Weighted clusters for the spin-1/2 XXZ model on an eight-coordinated cubic net, J = −1, Δ = −4

Spins 1/2 sit on an infinite eight-coordinated cubic net. Its 3D cell has six sites (A1 to A6), and A2(−1,0,0) is A2 shifted by (−1,0,0) cells. Each cell's 24 bonds are equivalent, with J = −1: A1–A2, A1–A2(−1,0,0), A1–A3, A1–A3(0,0,−1), A1–A5(0,1,0), A1–A5(−1,0,−1), A1–A6, A1–A6(0,1,0), A2–A3(1,0,0), A2–A3(1,1,0), A2–A4, A2–A4(0,0,−1), A2–A6, A2–A6(1,1,1), A3–A4, A3–A4(−1,−1,−1), A3–A5, A3–A5(−1,0,0), A4–A5, A4–A5(0,1,0), A4–A6(0,1,1), A4–A6(1,1,1), A5–A6, A5–A6(0,0,1).
H = Σ J (SˣᵢSˣⱼ + SʸᵢSʸⱼ + Δ SᶻᵢSᶻⱼ) counts each bond once, with Δ = −4 and ħ = 1. Bound the ground-state energy per site, e.

Bounds are rounded outwards (lower ones down, upper ones up). Gaps and percentages come from the printed numbers.

Let t be the mean of ⟨SˣSˣ + SʸSʸ⟩ over the bonds and z that of ⟨SᶻSᶻ⟩ over the bonds. Then e = −4t + 16z. One bond splits by its total Sᶻ, with levels −1.5, −0.5, 1. Term by term, e ≥ −4 × 1.5 = −6.0000.

Any state bounds e from above. These repeat a unit along the given cell vectors, perhaps with commuting or disjoint gates on top, so that interval arithmetic can evaluate them on the infinite lattice.
optimized unit | repeated by | e ≤
six unentangled spins | (1,0,0) (0,1,0) (0,0,1) | −1.4444
six spins with 24 commuting gates exp(−iθSᶻSᶻ), one a bond, in local axes | (1,0,0) (0,1,0) (0,0,1) | −1.6227
one 16-site and one 2-site cluster | (1,1,2) (1,0,0) (0,1,−1) | −1.5361
one 16-site and one 2-site cluster joined by six 3-site gates | (1,1,2) (1,0,0) (0,1,−1) | −1.6056

For Anderson's cluster bound, spread one cell's total couplings, −24 for t and 96 for z, over the matching terms in a cluster, to make an operator W. Averaged over its symmetry copies, ⟨W⟩ = 6e in the ground state, so e ≥ λ/6 for its lowest eigenvalue λ. The weights can be tuned, and other terms added with weights that cancel over equivalent places, since neither changes that average. These are six of 50 clusters tried with tuned weights, each the best trade-off of bound and simplicity in its size range, except V, picked as a weaker contrast:
I, a bond with three of its 13 neighbours: A1, A2, A6, A4(0,0,−1), A3(1,1,0)
II, A1 with six of its eight neighbours: A1, A5(−1,0,−1), A3(0,0,−1), A6(0,1,0), A5(0,1,0), A6, A2
III, A1 with its eight neighbours: A1, A2, A3, A6(0,1,0), A5(−1,0,−1), A6, A2(−1,0,0), A3(0,0,−1), A5(0,1,0)
IV, A1 with its eight neighbours and two further sites: A1, A5(−1,0,−1), A3(0,0,−1), A6(0,1,0), A5(0,1,0), A6, A2, A2(−1,0,0), A3, A4(−1,−1,−1), A4(0,0,−1)
V, a square with eight of its 18 neighbours: A1, A2, A4, A5(0,1,0), A6, A6(0,1,0), A6(0,1,1), A6(1,1,1), A5, A2(−1,0,0), A4(0,0,−1), A1(1,1,1)
VI, a bond with eleven of its 13 neighbours: A1, A2, A4(0,0,−1), A3(1,1,0), A5(0,1,0), A6(0,1,0), A6, A4, A3(0,0,−1), A3, A6(1,1,1), A2(−1,0,0), A5(−1,0,−1)

The table has certified lower bounds on e, with the number of free weights in brackets. The gap is from a row's best bound to the best trial state's energy, relative to that energy's magnitude, 1.6227.
cluster | sites | bonds | equal weights | tuned weights | added pair terms | added four-site terms | gap | seconds
I | 5 | 6 | −2.5428 | −2.3303 (4) | none free | none free | 44% | 0.1
II | 7 | 9 | −2.4758 | −2.0521 (16) | −2.0521 (30) | −2.0521 (102) | 26% | 0.4
III | 9 | 12 | −2.4316 | −1.9196 (4) | −1.9196 (8) | none free | 18% | 0.4
IV | 11 | 18 | −2.5965 | −1.9170 (16) | −1.9116 (42) | not run | 18% | 3
V | 12 | 20 | −2.7356 | −2.1434 (8) | −2.0959 (18) | not run | 29% | 5
VI | 13 | 23 | −2.3819 | −1.9092 (44) | not run | not run | 18% | 13
On VI, tuned weights close 62% of the gap from −2.3819. The 11 sites of IV beat the 12 of V by 0.1843.

Number the sites of III from 1 to 9. Each row's terms share its weight evenly.
for | terms | equal weight | mean in a ground state of that W | tuned weight
t | 1–2, 1–3, 1–4, 1–5 | −8 | 0.202 | −14.09
t | 1–6, 1–7, 1–8, 1–9 | −8 | 0.202 | −14.08
t | 2–6, 3–7, 4–9, 5–8 | −8 | 0.439 | 4.17
z | 1–2, 1–3, 1–4, 1–5 | 32 | −0.028 | 34.64
z | 1–6, 1–7, 1–8, 1–9 | 32 | −0.028 | 34.64
z | 2–6, 3–7, 4–9, 5–8 | 32 | −0.189 | 26.72
Equal weights let z be −0.189 on 2–6 but −0.028 on the equivalent 1–6. Tuning gives these two terms the weights 6.7 and 8.7, and both means become −0.076 in a mixture of the tuned W's lowest states. For total Sᶻ = 1/2, 3/2, 5/2, 7/2, 9/2, W's lowest levels are −11.5180, −11.0685, −11.1469, −11.5142, 24.0000. With these rounded weights, interval Cholesky factorization proves W ≥ −11.5181, so e ≥ −1.9197. The table's −1.9196 comes from a separate certificate, with the weights tuned to seven decimals.

The best lower bound is the table's entry for VI with tuned weights, whose certificate isn't printed. So −1.9092 ≤ e ≤ −1.6227, which is 0.1783 to 0.4648 below the unentangled state's −1.4444. Diagonalizing 12 sites with periods (1,1,0) (1,0,1) (0,1,1) gives an uncertified −1.7988.
uncertified mean | optimum of cluster VI | best trial state | difference × coefficient in e
t | 0.1786 | 0.1554 | 0.0928
z | −0.0747 | −0.0626 | 0.1936
The last column adds up to 0.2864, which differs from cluster VI's gap of 0.2865 owing to rounding.

Retuning cluster IV, without added terms, at other values of Δ gives these bounds, beside its uncertified means:
Δ | e ≥ | t | z
−7 | −2.8647 | 0.15 | −0.08
−6 | −2.5429 | 0.16 | −0.08
−5 | −2.2257 | 0.16 | −0.08
−3 | −1.6262 | 0.20 | −0.07
−2 | −1.3861 | 0.25 | −0.05
0 | −1.1063 | 0.28 | −0.03
Used as a trial state at another Δ, the original ground state has energy e + (−4z)(Δ + 4), which can't be below that row's bound. Since e ≤ −1.6227, Δ = 0 gives z ≤ (−1.1063 + 1.6227)/(−16) ≤ −0.032 and Δ = −7 gives z ≥ (−2.8647 + 1.6227)/12 ≥ −0.104.